Stability against breakup of a negative biexciton with hole masses 10 and 5 and electron mass 1

Five point charges move in continuous three-dimensional space, with H = Σ pᵢ²/2mᵢ + Σᵢ<ⱼ qᵢqⱼ/rᵢⱼ and ħ = 1. Particles 1 to 5 have charges +1, +1, −1, −1, −1 and masses 10, 5, 1, 1, 1. E is the bottom of the spectrum, at zero total momentum. No exclusion principle is imposed, as if identical particles were bosons or all had different internal states. Labels such as 13 name groups of particles. Is there a bound state, and by how much?

All bounds are rounded outwards (lower ones down, upper ones up), with T and the required −V rounded up. Percentages come from the printed numbers and, except the first trial function's, are rounded down.

By the HVZ theorem the continuum starts at the lowest breakup into two fragments. A trial energy proves binding only against lower bounds on those. A fragment with no attraction counts as 0, and a pair with attraction −g/r and ν = 1/mᵢ + 1/mⱼ has −g²/(2ν). Triples are bounded below by a verified local energy (Barta) or by their pairs, and quadruples by a splitting into triples or by H₂'s clamped-nuclei curve. Upper bounds come from Gaussians or from their own breakups. Rounded outwards:
13, 14, 15: g = 1, ν = 1.1, energy [−0.45455, −0.45454]
23, 24, 25: g = 1, ν = 1.2, energy [−0.41667, −0.41666]
123, 124, 125: [−0.47969, −0.47779], at least 5.1% below its pair 13
134, 135, 145: [−0.47997, −0.47748], at least 5.0% below its pair 13
234, 235, 245: [−0.43894, −0.43649], at least 4.7% below its pair 23
1234, 1235, 1245: [−0.99440, −0.92880]
1345: [−0.68284, −0.47748]
2345: [−0.62596, −0.43649]

The breakups, up to symmetry, are:
fragments | their charges | energy
1234 + 5 | 0, −1 | [−0.99440, −0.92880]
134 + 25 | −1, 0 | [−0.89664, −0.89414]
234 + 15 | −1, 0 | [−0.89349, −0.89103]
123 + 45 | +1, −2 | [−0.47969, −0.47779]
1345 + 2 | −2, +1 | [−0.68284, −0.47748]
2345 + 1 | −2, +1 | [−0.62596, −0.43649]
345 + 12 | −3, +2 | 0
The lowest is 1234 + 5.

A first trial function is exp(−Σ aᵢⱼrᵢⱼ²), with a₁₃ = a₁₄ = a₁₅ = 0.062, a₂₃ = a₂₄ = a₂₅ = 0.055 and the rest zero. Its kinetic energy is (3/2)Σaν ≈ (3/2)(3 × 0.062 × 1.1 + 3 × 0.055 × 1.2) ≈ 0.604. Each ⟨1/r⟩ is √(8/(πΩ)), where Ω is the pair's resistance in a network of conductances aᵢⱼ: Ω₁₂ = 11.44, Ω₁₃ = Ω₁₄ = Ω₁₅ = 11.07, Ω₂₃ = Ω₂₄ = Ω₂₅ = 11.76, Ω₃₄ = Ω₃₅ = Ω₄₅ = 17.09. The potential energy is 0.4718 − 3 × 0.4796 − 3 × 0.4653 + 3 × 0.3860 ≈ −1.205. The total, about −0.601, is 40% short of −0.99440.

Sums of such Gaussians, symmetrized and with every aᵢⱼ locally optimized as a random search adds terms, under a growing cap on their widths, give in ball arithmetic the upper bounds U. Margins are relative, and rounded down.
Gaussians | U | margin below −0.99440 | below −0.92880 (no proof) | seconds
1 | −0.816 | −18.0% | −12.2% | 0.04
4 | −0.948 | −4.67% | 2.06% | 0.2
12 | −0.992 | −0.242% | 6.80% | 1
35 | −1.00345 | 0.910% | 8.03% | 3.2
100 | −1.00584 | 1.15% | 8.29% | 9.8
300 | −1.00619 | 1.18% | 8.33% | 50

U first passes −0.99440 with 35 Gaussians. The system is bound, by at least 0.0117. A separate splitting of H into triples gives E ≥ −1.7419, so the binding energy is at most 0.814.

In the last trial state (⟨1/r⟩ is rounded so as to raise the energy, and ⟨r⟩ is uncertified):
pairs | qᵢqⱼ | ⟨1/r⟩ | ⟨r⟩ | ⟨r⟩ of the pair alone
12 | +1 | 0.48981 | 2.42 | –
13, 14, 15 | −1 | 0.61065 | 2.60 | 1.65
23, 24, 25 | −1 | 0.57937 | 2.69 | 1.80
34, 35, 45 | +1 | 0.35598 | 3.71 | –
Its potential energy is thus V ≤ −2.0123, and its kinetic energy is found to be T ≤ 0.59190/m₁ + 0.49624/m₂ + 0.28259/m₃ + 0.28259/m₄ + 0.28259/m₅. For other masses the same state, best dilated, gives E ≤ −V²/(4T). That proves binding if it's below each breakup whose fragments don't have opposite charges, since a 1/r tail binds any that do. For a fragment of three or more, lighter particles keep the lower bound, and ones f times as heavy at worst multiply it by f. For example:
change | T | E ≤ | those breakups ≥ | verdict
m₁ × 0.97 | 1.0081 | −1.0042 | −0.9944 (1234 + 5) | bound
m₁ × 1.03 | 1.0045 | −1.0078 | −1.0243 (1234 + 5) | undecided
m₂ × 0.97 | 1.0093 | −1.0030 | −0.9944 (1234 + 5) | bound
m₂ × 1.03 | 1.0034 | −1.0089 | −1.0243 (1234 + 5) | undecided
m₃ × 0.97 | 1.0150 | −0.9973 | −0.9944 (1234 + 5) | bound
m₃ × 1.03 | 0.99798 | −1.0143 | −1.0243 (1234 + 5) | undecided
m₃, m₄ and m₅ × 0.97 | 1.0325 | −0.9804 | −0.9944 (1234 + 5) | undecided
m₃, m₄ and m₅ × 1.03 | 0.98152 | −1.0313 | −1.0243 (1234 + 5) | bound
At the original masses it's enough that −V ≥ 2.0007 > √(4 × 1.0063 × 0.99440). The repulsions add up to at most 1.558 and can only raise thresholds, so they could all be 0.74% stronger.